Five particles on a line with contact forces, of masses 1, 1, 1, 2 and 2

In the 1D continuum (ħ = 1), five particles with masses 1, 1, 1, 2 and 2 have
H = p₁²/2 + p₂²/2 + p₃²/2 + p₄²/4 + p₅²/4 − 2δ(x₁₂) − 2δ(x₁₃) − 2δ(x₁₄) − 6δ(x₁₅) − 2δ(x₂₃) − 2δ(x₂₄) − 6δ(x₂₅) − 2δ(x₃₄) − 6δ(x₃₅) − δ(x₄₅).
E is the bottom of the spectrum at zero total momentum, with no exchange symmetry imposed. Here xᵢⱼ = xᵢ − xⱼ.

Final and intermediate bounds are rounded outwards (lower ones down, upper ones up). Percentage gaps come from the printed bounds.

1. Pairs. If the momentum k is conjugate to a separation x, the lowest level of ak² − gδ(x) is −g²/(4a). A sum of such terms is at least the sum of their minima, and repulsions can be dropped. If each particle splits its kinetic energy equally among its pairs, they get a = 1/4, 1/4, 3/16, 3/16, 1/4, 3/16, 3/16, 3/16, 3/16, 1/8, and E ≥ −(3·4/(1/4) + 3·4/(3/16) + 3·36/(3/16) + 1/(1/8))/4 = −174.

2. Local energy. The kinks of ψ = exp(−(1/3)(3|x₁₂| + 3|x₁₃| + 4|x₁₄| + 12|x₁₅| + 3|x₂₃| + 4|x₂₄| + 12|x₂₅| + 4|x₃₄| + 12|x₃₅| + 3|x₄₅|)) cancel every δ. With the particles in a given order, ψ decays along each gap at a rate that sums the coefficients across it. Let Q = Σ (change of rate at a particle)²/(its mass). With rates in units of 1/3, Hψ/ψ = −(1/18)Q. Up to symmetry the orders are
12345: rates 22, 38, 48, 39; Q = 22² + 16² + 10² + 9²/2 + 39²/2 = 1641
12354: rates 22, 38, 48, 15; Q = 22² + 16² + 10² + 33²/2 + 15²/2 = 1497
12435: rates 22, 38, 37, 39; Q = 22² + 16² + 1²/2 + 2² + 39²/2 = 1505
12453: rates 22, 38, 37, 22; Q = 22² + 16² + 1²/2 + 15²/2 + 22² = 1337
12534: rates 22, 38, 29, 15; Q = 22² + 16² + 9²/2 + 14² + 15²/2 = 1089
12543: rates 22, 38, 29, 22; Q = 22² + 16² + 9²/2 + 7²/2 + 22² = 1289
14235: rates 22, 29, 37, 39; Q = 22² + 7²/2 + 8² + 2² + 39²/2 = 1337
14253: rates 22, 29, 37, 22; Q = 22² + 7²/2 + 8² + 15²/2 + 22² = 1169
15234: rates 22, 37, 29, 15; Q = 22² + 15²/2 + 8² + 14² + 15²/2 = 969
41235: rates 15, 29, 37, 39; Q = 15²/2 + 14² + 8² + 2² + 39²/2 = 1137
By Barta's inequality the worst order, 12345, gives E ≥ −(1/18)·1641 = −547/6 ≥ −91.17.

3. The same ψ as a trial state. An order's weight is its relative multiplicity (1 unless marked) over the product of its rates:
Σ weights = 1/1564992 + 1/601920 + 1/1206348 + 1/680504 + 1/363660 + 1/533368 + 1/920634 + 1/519332 + 1/354090 + 1/627705 ≤ 0.000016653,
Σ weights·Q = 1641/1564992 + 1497/601920 + 1505/1206348 + 1337/680504 + 1089/363660 + 1289/533368 + 1337/920634 + 1169/519332 + 969/354090 + 1137/627705 ≥ 0.020410,
so E ≤ −(1/18)·0.020410/0.000016653 ≤ −68.08.

Result: −91.17 ≤ E ≤ −68.08. Relative to the trial state's total binding, 68.08, the gaps are 156% (equal shares) and 33.9% (local energy). Orders equivalent to 12345 hold 3.8% of ψ², and those equivalent to 15234, with the largest weight, hold 17.0%.

The same argument bounds each pair of fragments. Their largest Q add up to one of these values, each shown for one split:
2345 and 1: 19² + 13² + 5²/2 + 27²/2 = 907
1235 and 4: 18² + 12² + 6² + 36²/2 = 1152
1234 and 5: 10² + 4² + 4²/2 + 10² = 224
345 and 12: 16² + 1²/2 + 15²/2 + 3² + 3² = 387
235 and 14: 15² + 9² + 24²/2 + 4² + 4²/2 = 618
234 and 15: 7² + 7² + 12² + 12²/2 = 314
123 and 45: 6² + 6² + 3²/2 + 3²/2 = 81
So the break-up threshold is at least −(1/18)·1152 = −64, and the cluster is bound by at least 4.08.

Second case. Five particles with masses 1, 1, 1, 2 and 2 have
H = p₁²/2 + p₂²/2 + p₃²/2 + p₄²/4 + p₅²/4 − δ(x₁₂) − δ(x₁₃) − δ(x₁₄) − δ(x₂₃) − δ(x₂₄) − δ(x₃₄) − 2δ(x₄₅).

1. Pairs. If each particle splits its kinetic energy equally among its attractive pairs, they get a = 1/3, 1/3, 11/48, 1/3, 11/48, 11/48, 5/16, and E ≥ −(3/(1/3) + 3/(11/48) + 4/(5/16))/4 = −1919/220 ≥ −8.723.

2. Local energy. The kinks of ψ = exp(−(1/6)(3|x₁₂| + 3|x₁₃| + 4|x₁₄| + 3|x₂₃| + 4|x₂₄| + 4|x₃₄| + 12|x₄₅|)) cancel every δ. With rates in units of 1/6, Hψ/ψ = −(1/72)Q. Up to symmetry the orders are
12345: rates 10, 14, 12, 12; Q = 10² + 4² + 2² + 12²/2 = 192
12354: rates 10, 14, 12, 24; Q = 10² + 4² + 2² + 12²/2 + 24²/2 = 480
12435: rates 10, 14, 22, 12; Q = 10² + 4² + 8²/2 + 10² + 12²/2 = 320
12453: rates 10, 14, 22, 10; Q = 10² + 4² + 8²/2 + 12²/2 + 10² = 320
12534: rates 10, 14, 26, 24; Q = 10² + 4² + 12²/2 + 2² + 24²/2 = 480
12543: rates 10, 14, 26, 10; Q = 10² + 4² + 12²/2 + 16²/2 + 10² = 416
14235: rates 10, 26, 22, 12; Q = 10² + 16²/2 + 4² + 10² + 12²/2 = 416
14253: rates 10, 26, 22, 10; Q = 10² + 16²/2 + 4² + 12²/2 + 10² = 416
15234: rates 10, 22, 26, 24; Q = 10² + 12²/2 + 4² + 2² + 24²/2 = 480
41235: rates 24, 26, 22, 12; Q = 24²/2 + 2² + 4² + 10² + 12²/2 = 480
By Barta's inequality a worst order, 12354, gives E ≥ −(1/72)·480 = −20/3 ≥ −6.667.

3. The same ψ as a trial state.
Σ weights = 1/20160 + 1/40320 + 1/36960 + 1/30800 + 1/87360 + 1/36400 + 1/68640 + 1/57200 + 1/137280 + 1/164736 = 11/50400 ≤ 0.00021826,
Σ weights·Q = 192/20160 + 480/40320 + 320/36960 + 320/30800 + 480/87360 + 416/36400 + 416/68640 + 416/57200 + 480/137280 + 480/164736 = 27/350 ≥ 0.077142,
so E ≤ −(1/72)·0.077142/0.00021826 ≤ −4.908.

Result: −6.667 ≤ E ≤ −4.908. Relative to the trial state's total binding, 4.908, the gaps are 77.7% (equal shares) and 35.8% (local energy). Orders equivalent to 12354 hold 11.4% of ψ², and those equivalent to 12345, with the largest weight, hold 22.7%.

The same argument bounds each pair of fragments. Their largest Q add up to one of these values, each shown for one split:
2345 and 1: 7² + 1² + 12²/2 + 20²/2 = 322
1235 and 4: 6² + 6² = 72
1234 and 5: 10² + 4² + 4²/2 + 10² = 224
345 and 12: 4² + 12²/2 + 16²/2 + 3² + 3² = 234
235 and 14: 3² + 3² + 4² + 4²/2 = 42
234 and 15: 7² + 7² = 98
123 and 45: 6² + 6² + 12²/2 + 12²/2 = 216
So the break-up threshold is at least −(1/72)·322 ≥ −4.473, and the cluster is bound by at least 0.435.

Third case. Five particles with masses 1, 1, 2, 2 and 1 have
H = p₁²/2 + p₂²/2 + p₃²/4 + p₄²/4 + p₅²/2 − 2δ(x₁₂) − 6δ(x₁₃) − 6δ(x₁₄) − 6δ(x₂₃) − 6δ(x₂₄) − δ(x₃₄) − 4δ(x₃₅) − 4δ(x₄₅).

1. Pairs. If each particle splits its kinetic energy equally among its attractive pairs, they get a = 1/3, 11/48, 11/48, 11/48, 11/48, 1/8, 5/16, 5/16, and E ≥ −(4/(1/3) + 4·36/(11/48) + 1/(1/8) + 2·16/(5/16))/4 = −10323/55 ≥ −187.7.

2. Local energy. The kinks of ψ = exp(−(1/3)(3|x₁₂| + 12|x₁₃| + 12|x₁₄| + 12|x₂₃| + 12|x₂₄| + 3|x₃₄| + 8|x₃₅| + 8|x₄₅|)) cancel every δ. With rates in units of 1/3, Hψ/ψ = −(1/18)Q. Up to symmetry, with relative multiplicities marked ×, the orders are
12345 (×2): rates 27, 48, 35, 16; Q = 27² + 21² + 13²/2 + 19²/2 + 16² = 1691
12354 (×2): rates 27, 48, 35, 35; Q = 27² + 21² + 13²/2 + 35²/2 = 1867
12534 (×2): rates 27, 48, 64, 35; Q = 27² + 21² + 16² + 29²/2 + 35²/2 = 2459
13245 (×2): rates 27, 38, 35, 16; Q = 27² + 11²/2 + 3² + 19²/2 + 16² = 1235
13254 (×2): rates 27, 38, 35, 35; Q = 27² + 11²/2 + 3² + 35²/2 = 1411
13425 (×2): rates 27, 38, 43, 16; Q = 27² + 11²/2 + 5²/2 + 27² + 16² = 1787
13452 (×2): rates 27, 38, 43, 27; Q = 27² + 11²/2 + 5²/2 + 16² + 27² = 1787
13524 (×2): rates 27, 38, 38, 35; Q = 27² + 11²/2 + 3² + 35²/2 = 1411
13542: rates 27, 38, 38, 27; Q = 27² + 11²/2 + 11²/2 + 27² = 1579
15234 (×2): rates 27, 43, 64, 35; Q = 27² + 16² + 21² + 29²/2 + 35²/2 = 2459
15324 (×2): rates 27, 43, 38, 35; Q = 27² + 16² + 5²/2 + 3² + 35²/2 = 1619
31245 (×2): rates 35, 38, 35, 16; Q = 35²/2 + 3² + 3² + 19²/2 + 16² = 1067
31254 (×2): rates 35, 38, 35, 35; Q = 35²/2 + 3² + 3² + 35²/2 = 1243
31425 (×2): rates 35, 38, 43, 16; Q = 35²/2 + 3² + 5²/2 + 27² + 16² = 1619
31524: rates 35, 38, 38, 35; Q = 35²/2 + 3² + 3² + 35²/2 = 1243
34125 (×2): rates 35, 64, 43, 16; Q = 35²/2 + 29²/2 + 21² + 27² + 16² = 2459
By Barta's inequality a worst order, 12534, gives E ≥ −(1/18)·2459 = −2459/18 ≥ −136.7.

3. The same ψ as a trial state.
Σ weights = 2/725760 + 2/1587600 + 2/2903040 + 2/574560 + 2/1256850 + 2/705888 + 2/1191186 + 2/1364580 + 1/1052676 + 2/2600640 + 2/1544130 + 2/744800 + 2/1629250 + 2/915040 + 1/1768900 + 2/1541120 ≤ 0.000026731,
Σ weights·Q = 3382/725760 + 3734/1587600 + 4918/2903040 + 2470/574560 + 2822/1256850 + 3574/705888 + 3574/1191186 + 2822/1364580 + 1579/1052676 + 4918/2600640 + 3238/1544130 + 2134/744800 + 2486/1629250 + 3238/915040 + 1243/1768900 + 4918/1541120 ≥ 0.042693,
so E ≤ −(1/18)·0.042693/0.000026731 ≤ −88.7.

Result: −136.7 ≤ E ≤ −88.7. Relative to the trial state's total binding, 88.7, the gaps are 112% (equal shares) and 54.1% (local energy). Orders equivalent to 12534 hold 2.6% of ψ², and those equivalent to 13245, with the largest weight, hold 13.0%.

The same argument bounds each pair of fragments. Their largest Q add up to one of these values, each shown for one split:
2345 and 1: 24² + 16² + 17²/2 + 23²/2 = 1241
1245 and 3: 15² + 9² + 8² + 32²/2 = 882
1234 and 5: 27² + 21² + 21²/2 + 27²/2 = 1755
345 and 12: 11²/2 + 5²/2 + 16² + 3² + 3² = 347
245 and 13: 12² + 8² + 20²/2 + 12² + 12²/2 = 624
234 and 15: 24² + 9²/2 + 15²/2 = 729
125 and 34: 3² + 3² + 3²/2 + 3²/2 = 27
124 and 35: 15² + 9² + 24²/2 + 8²/2 + 8² = 690
So the break-up threshold is at least −(1/18)·1755 = −97.5, which is too low for −88.7 to prove binding.